Temple and Lehmann bounds for a Coulomb centre inside an attractive shell in two dimensions, |m| = 1

In the continuum in two dimensions, H = −½∇² + V(r) in atomic units, with V(r) = −1/r − 0.3e^(−(r − 3)²). Bound the lowest level E with |m| = 1, using N-term polynomials in r times r^(3/2) e^(−0.7r) or in r² times r^(3/2) e^(−0.1r²) as reduced radial functions. Errors are relative to the binding energy.

Bounds are rounded outwards (lower ones down, upper ones up), and Temple's parameter ρ is rounded down. Errors and the gap come from the printed numbers.

Temple's bound, E ≥ ⟨H⟩ − σ²/(ρ − ⟨H⟩) with σ² = ⟨H²⟩ − ⟨H⟩², follows from (H − E)(H − ρ) ≥ 0. It needs a ρ above ⟨H⟩ and no higher than the rest of this sector's spectrum. Interval arithmetic shows V + 0.375/r² ≥ −0.0922 + 0.01835008/sinh²(0.32r) − 1.20150528 sech²(0.32r). That Pöschl–Teller potential, a constant plus ½[α²s(s − 1)/sinh²(αr) − α²b(b + 1) sech²(αr)] with α = 0.32, s = 1.28 and b = 4.37, adds ½[−α²(b − s − 2n)²] to that constant for n nodes. It therefore has its second level at −0.0922 + ½[−(0.32·1.09)²] ≈ −0.1530, so take ρ = −0.16. For reference, node counting gives −0.36682 < E < −0.36681. The tables give the N-term Ritz upper bound, that state's variance and Temple bound, and Lehmann's lower bound. Brackets give errors from the middle of the node count's interval.

For u = r^(3/2) e^(−0.7r), Hu/u = 0.05/r − 0.245 − 0.3e^(−(r − 3)²). ⟨1/r⟩ = 7/15 ≈ 0.466667 and ⟨e^(−(r − 3)²)⟩ ≈ 0.433812, so ⟨H⟩ ≈ −0.351810. The square is 0.0025/r² − 0.0245/r + 0.060025 − 0.03e^(−(r − 3)²)/r + 0.147e^(−(r − 3)²) + 0.09e^(−2(r − 3)²), so ⟨H²⟩ ≈ 0.000817 − 0.011433 + 0.060025 − 0.004825 + 0.063770 + 0.028499 ≈ 0.136853 and σ² ≈ 0.013083. Temple subtracts 0.013083/0.19181 ≈ 0.06821.
With u normalized and ru added, the matrices of 1, H and H² are S ≈ [[1, 2.85714], [2.85714, 10.2041]], H ≈ [[−0.35181, −1.02171], [−1.02171, −2.97235]] and G ≈ [[0.136853, 0.373467], [0.373467, 1.17296]]. From the unrounded entries, Ritz's equation is λ² + 0.354728λ + 0.000892639 ≈ 0. Lehmann's bound, the best Temple bound in the span, is the root below ρ of det(G − ρH − λ(H − ρS)), here λ² − 0.0742645λ − 0.195687 ≈ 0.
N | Ritz | its σ² | its Temple bound | Lehmann
1 | −0.3518 (4.1%) | 0.0131 | −0.421 (15%) | −0.421 (15%)
2 | −0.352 (4.0%) | 0.01193 | −0.415 (13%) | −0.407 (11%)
3 | −0.3611 (1.6%) | 0.0110 | −0.416 (13%) | −0.405 (10%)
4 | −0.3616 (1.4%) | 0.0147 | −0.435 (19%) | −0.401 (9.3%)
6 | −0.3648 (0.55%) | 0.00439 | −0.387 (5.5%) | −0.386 (5.2%)
8 | −0.3655 (0.36%) | 0.00792 | −0.405 (10%) | −0.381 (3.9%)
At N = 8 (2.0 s), the Ritz state's innermost 1% of probability carries 56% of σ², and its outermost 1% carries 1%. The node count's ρ = −0.088 would take Lehmann's bound to −0.3742 (2.0%).

For u = r^(3/2) e^(−0.1r²), Hu/u = −1/r + 0.4 − 0.02r² − 0.3e^(−(r − 3)²). ⟨1/r⟩ = √5 √π/10 ≈ 0.396333, ⟨r²⟩ = 10 and ⟨e^(−(r − 3)²)⟩ ≈ 0.541544, so ⟨H⟩ ≈ −0.358796. The square is 1/r² − 0.8/r + 0.16 + 0.04r − 0.016r² + 0.0004r⁴ + 0.6e^(−(r − 3)²)/r − 0.24e^(−(r − 3)²) + 0.012r²e^(−(r − 3)²) + 0.09e^(−2(r − 3)²), so ⟨H²⟩ ≈ 0.2000000 − 0.3170662 + 0.1600000 + 0.1188998 − 0.1600000 + 0.0600000 + 0.1155294 − 0.1299706 + 0.0586673 + 0.0370944 ≈ 0.1431541 and σ² ≈ 0.0144195. Temple subtracts 0.0144195/0.198796 ≈ 0.07253.
Adding r²u gives S ≈ [[1, 10], [10, 150]], H ≈ [[−0.358796, −3.43918], [−3.43918, −32.4811]] and G ≈ [[0.143154, 1.29765], [1.29765, 13.3903]]. From the unrounded entries, Ritz's equation is λ² + 0.350340λ − 0.00347679 ≈ 0. Lehmann's is λ² + 0.231712λ − 0.0848591 ≈ 0.
N | Ritz | its σ² | its Temple bound | Lehmann
1 | −0.3587 (2.2%) | 0.0144 | −0.432 (18%) | −0.432 (18%)
2 | −0.3599 (1.9%) | 0.0154 | −0.437 (19%) | −0.430 (17%)
3 | −0.3617 (1.4%) | 0.0160 | −0.442 (20%) | −0.429 (17%)
4 | −0.3618 (1.4%) | 0.01577 | −0.440 (20%) | −0.421 (15%)
6 | −0.3622 (1.3%) | 0.0160 | −0.442 (20%) | −0.421 (15%)
8 | −0.3635 (0.90%) | 0.0140 | −0.433 (18%) | −0.413 (13%)
At N = 8 (1.7 s), the Ritz state's innermost 1% of probability carries 66% of σ², and its outermost 1% carries 4%.

With ρ = −0.16, the tables give at best −0.381 ≤ E ≤ −0.3655, a gap of 4.2%.